The critical coupling of a well with an algebraic tail in three dimensions

(a) A particle in three dimensions has H = p² − λv, with ħ = 1, v = y²(2 − y) and y = 1/(1 + r²). Enclose the coupling λ₁ above which it has a negative level with angular momentum ℓ = 2.
(b) As in (a), with ℓ = 3.

Bounds are rounded outwards (lower ones down, upper ones up). Gaps and percentages come from the rounded numbers as printed.

(a) Writing ψ = r²Yf(r), with Y a spherical harmonic, makes f a radial function in 7 dimensions, with ∇²f = f″ + 6f′/r and weight r⁶. Below, f, g, h and both sides of the rule for −∇² carry an unwritten factor y^(5/2), which gives the zero-energy decay. Let G invert f ↦ −∇²f; here −∇² takes yⁿ to (4n + 10)[(n + 7/2)yⁿ⁺² − nyⁿ⁺¹]. Then 1/λ₁ is the top eigenvalue of the positive Birman–Schwinger operator K = Gv. The trace of K is ∫rv dr/5 = 3/20, so λ₁ ≥ 20/3 > 6.66.

For f > 0 and g = Kf, −∇²g = vf, so Barta's inequality and the Rayleigh quotient of g give inf f/g ≤ λ₁ ≤ ∫vfg/∫vg². Integrals use ∫yⁿ⁺¹/∫yⁿ = (2n + 3)/(2(n + 5)) with that factor squared and the weight, in units of ∫y².

With f = 1, vf = 2y² − y³ and g = (1/315)h, where h = 16 − 5y.
  (16 − 5y)(f/g − 59/3) = 1/3 + 295y/3 ≥ 0
  ∫vfh = 32 − 13 + 45/32 = 653/32
  ∫vh² = 512 − 288 + 945/16 − 275/64 = 17841/64
So λ₁ ≥ 59/3 > 19.66 and λ₁ ≤ 315·(653/32)/(17841/64) = 137130/5947 < 23.06.

So 19.66 ≤ λ₁ ≤ 23.06, a gap of 15% of λ₁ itself. Numerically (uncertified) λ₁ ≈ 22.945. On the same scale the lower bounds 6.66 and 19.66 miss it by 71% and 14%, and the upper by 0.50%.

(b) Writing ψ = r³Yf(r), with Y a spherical harmonic, makes f a radial function in 9 dimensions, with ∇²f = f″ + 8f′/r and weight r⁸. Below, f, g, h and both sides of the rule for −∇² carry an unwritten factor y^(7/2), which gives the zero-energy decay. Let G invert f ↦ −∇²f; here −∇² takes yⁿ to (4n + 14)[(n + 9/2)yⁿ⁺² − nyⁿ⁺¹]. The trace of K is ∫rv dr/7 = 3/28, so λ₁ ≥ 28/3 > 9.33.

Integrals use ∫yⁿ⁺¹/∫yⁿ = (2n + 5)/(2(n + 7)) with that factor squared and the weight, in units of ∫y².

With f = 1, vf = 2y² − y³ and g = (1/693)h, where h = 20 − 7y.
  (20 − 7y)(f/g − 69/2) = 3 + 483y/2 ≥ 0
  ∫vfh = 40 − 17 + 77/40 = 997/40
  ∫vh² = 800 − 480 + 2079/20 − 637/80 = 33279/80
So λ₁ ≥ 69/2 = 34.5 and λ₁ ≤ 693·(997/40)/(33279/80) < 41.53.

So 34.50 ≤ λ₁ ≤ 41.53, a gap of 17% of λ₁ itself. Numerically (uncertified) λ₁ ≈ 41.221. On the same scale the lower bounds 9.33 and 34.50 miss it by 77% and 16%, and the upper by 0.75%.